A Delsarte–Yudin test of an eigenspace embedding of the point graph of a generalized quadrangle of order (2, 2) as a ground state of −ln r on S⁸

N = 15 classical particles lie on the unit sphere in ℝ⁹, and r is the chord between two. The energy E sums −ln r over all 105 pairs, and E₀ is its minimum. The candidate is the vertices of the point graph of a generalized quadrangle of order (2, 2), which is distance-regular with intersection array {6, 4; 1, 3}, projected on the eigenspace 1 of its adjacency matrix and normalized.

Bounds are rounded outwards (lower ones down, upper ones up). Unlike other decimals, differences from a bound (also as percentages) use its printed value.

A vertex has 6, 8 others at graph distances 1, 2. The eigenvalue equation for the inner products t_i at distance i reads 6t₁ = 1, 1 + t₁ + 4t₂ = t₁, so they are 1/6, −1/4. Their squares sum to 5/3 over all vertices, which confirms the dimension 15/(5/3) = 9.

With t = x·y = 1 − r²/2, a pair has f(t) = −½ ln(2 − 2t). The zonal polynomials of S⁸ are P₁ = t, P₂ = (9t² − 1)/8, P₃ = (11t³ − 3t)/8, … Decimals are calculated from unrounded values, and then rounded.
t | partners n | f | P₂ | P₃
−1/4 | 8 | −0.458145 | −7/128 | 37/512
1/6 | 6 | −0.255413 | −3/32 | −97/1728
So E/N = ½ Σ n f = −2.59882. The candidate's structure factors S_k = 1 + Σ n P_k are S₁ = 0, S₂ = 0, S₃ = 715/576, so it's a 2-design. Any configuration's S_k are sums of squares, and for h = Σ c_k P_k,
2E/N = 15c₀ − h(1) + Σ n (f − h) + Σ_(k≥1) c_k S_k.
A bound needs h ≤ f and c₁, c₂, … ≥ 0.

Interpolating f at its own −1/4, −1/4, 1/6, 1/6 gives Newton coefficients −0.458145, 0.4, 0.20774, 0.15485, and h = −0.317957 + 0.542876 P₁ + 0.230539 P₂ + 0.112618 P₃. It proves E₀/N ≥ −2.6688, and misses the candidate by (c₃S₃)/2 ≈ 0.070.

In an ideal 2-design, the 14 partners would have Σt = −1, Σt² = 2/3. Radau quadrature puts them at −1 and the root of 39t + 1, with weights 0.66, 13.34. The divided differences of f at −1, −1/39, −1/39 are
order 0: −0.693147, −0.359232, −0.359232
order 1: 0.342702, 0.4875
order 2: 0.148609
Newton's products expand as
t + 1 = 1 + P₁
(t + 1)(t + 1/39) = 16/117 + (40/39) P₁ + (8/9) P₂
So h = −0.330123 + 0.495121 P₁ + 0.132096 P₂. The slack f − h = (t + 1)(t + 1/39)² f⁽³⁾(ξ)/6 is nonnegative, like every derivative of f. Hence E₀/N ≥ (15c₀ − h(1))/2 ≈ (15 × (−0.330123) − 0.29709)/2, and
−2.6245 ≤ E₀/N ≤ −2.5988.

These bounds differ by 0.0257, which is 6.3% of the 0.405 saved over random positions. Of the slack, 46.5% comes from t = −1/4 and 53.5% from t = 1/6. The candidate is not a ground state: numerical descent reaches a verified E/N ≤ −2.6169, which is below the candidate's E/N by 0.0181, or 70% of the gap. So −2.6245 ≤ E₀/N ≤ −2.6169.

Lower degrees give −2.668 (degree 1, contacts at −0.071).